12 particles with the screened vortex repulsion K₀(2r) in a periodic 2D cell

12 identical classical particles lie in a periodic cell of area 12, which is a square. They and their images interact by v(r) = K₀(2r). Enclose e₀, the least value of the energy per particle e.

Bounds, including those on the frustration, are rounded outwards (lower ones down, upper ones up). Gaps come from the printed bounds.

The edges are 3.464, 3.464, and the wave exp(2πik·x) with indices (n₁ n₂) has k² = q/12, where q = n₁² + n₂². Take Ewald's split v = s + w with s = ∫ exp(−τr²) exp(−1/τ) dτ/(2τ) over τ > π, and let a hat denote the Fourier transform. Then e = b + ½ Σ s(r) + ½ Σ m ŵ(k). The first sum is over a particle's partners and images, averaged over particles, and the second over k ≠ 0, with m = |Σ exp(2πik·x)|²/144. The constant is b = [ŵ(0) − w(0)]/2 = 0.3557348741. Both sums are nonnegative, so e₀ ≥ 0.3557.

A Bravais lattice fits if its reciprocal basis has integer indices with determinant ±12. The best found are:
basis | q | first three r (partners) | ½ Σ s | ½ Σ m ŵ | e, at most
(2 3) (2 −3) | 13, 13 | 1.041 (4), 1.155 (2), 1.732 (2) | 0.007191601 | 0.007727662 | 0.370654138
(1 3) (4 0) | 10, 16 | 0.913 (2), 1.155 (2), 1.225 (2) | 0.01005 | 0.01092 | 0.37671
(3 0) (1 4) | 9, 17 | 0.866 (2), 1.19 (2), 1.291 (2) | 0.01293 | 0.01414 | 0.3829
(3 0) (0 4) | 9, 16 | 0.866 (2), 1.155 (2), 1.443 (4) | 0.0130 | 0.0143 | 0.3831
None of 304 numerical descents beats the first.

Following Delsarte and Yudin, move a function g(x) = Σ g_k cos(2πk·x)/12 from the first sum to the second. Both stay nonnegative if g lies below s summed over images and g_k ≥ −ŵ(k), and the bound rises by [g₀ − g(0)]/2. Linear programs find g, and Taylor bounds on boxes prove the inequality. Gaps are relative to the 0.0149 between b and the upper bound. Unused waves have g_k = 0, so their ½ Σ m ŵ is dropped, which is listed for the best trial on the same scale. The relaxed (dual) optimum can give an unused wave an impossible m ≤ −0.002, and the first with k² < 5.5 is named.
q up to | waves | lower bound | gap | dropped | violated | seconds
4 | 12 | 0.3583 | 83% | 52% | m(2 1) = −0.23 | 0.09
8 | 24 | 0.36274 | 53% | 52% | m(3 0) = −0.25 | 0.06
13 | 44 | 0.36865 | 13% | 8.2% | m(4 2) = −0.27 | 0.1
26 | 88 | 0.370503 | 1.0% | under 0.1% | m(5 2) = −0.15 | 0.2
40 | 128 | 0.370653593 | 0.0037% | under 0.1% | – | 0.2 (second of two passes)
58 | 184 | 0.370654119 | 0.00013% | under 0.1% | – | 0.07 (second of two passes)
So 0.370654119 ≤ e₀ ≤ 0.370654138. The smallest gaps also reflect the solver's tolerance, which tightens from row to row.

Some waves of the best certificate, with m averaged over those related by symmetry (uncertified; 0 means zero within the solvers' tolerance):
indices | number | q | k | ŵ | ŵ + g_k | m, relaxed | m, trial
(1 0) | 4 | 1 | 0.289 | 0.483 | 0.481 | 0 | 0
(1 1) | 4 | 2 | 0.408 | 0.256 | 0.247 | 0 | 0
(2 0) | 4 | 4 | 0.577 | 0.0935 | 0.0809 | 0 | 0
(2 1) | 8 | 5 | 0.645 | 0.0604 | 0.0468 | 0 | 0
(2 2) | 4 | 8 | 0.816 | 0.0186 | 0.00672 | 0 | 0
(3 0) | 4 | 9 | 0.866 | 0.0129 | 0.00258 | 0 | 0
(3 1) | 8 | 10 | 0.913 | 0.00904 | 2.3×10⁻⁶ | 0 | 0
(3 2) | 8 | 13 | 1.041 | 0.00325 | 0 | 0.50 | 0.50
(4 0) | 4 | 16 | 1.155 | 0.00122 | 0 | 0.50 | 0.50
(4 1) | 8 | 17 | 1.190 | 0.000890 | 8.9×10⁻⁷ | 0 | 0
(3 3) | 4 | 18 | 1.225 | 0.000649 | 5.3×10⁻⁶ | 0 | 0
(4 2) | 8 | 20 | 1.291 | 0.000348 | 0.00038 | 0 | 0

The infinite triangular crystal has e = 0.369938327. This cell provably frustrates it, by between 0.000715 and 0.000716 per particle.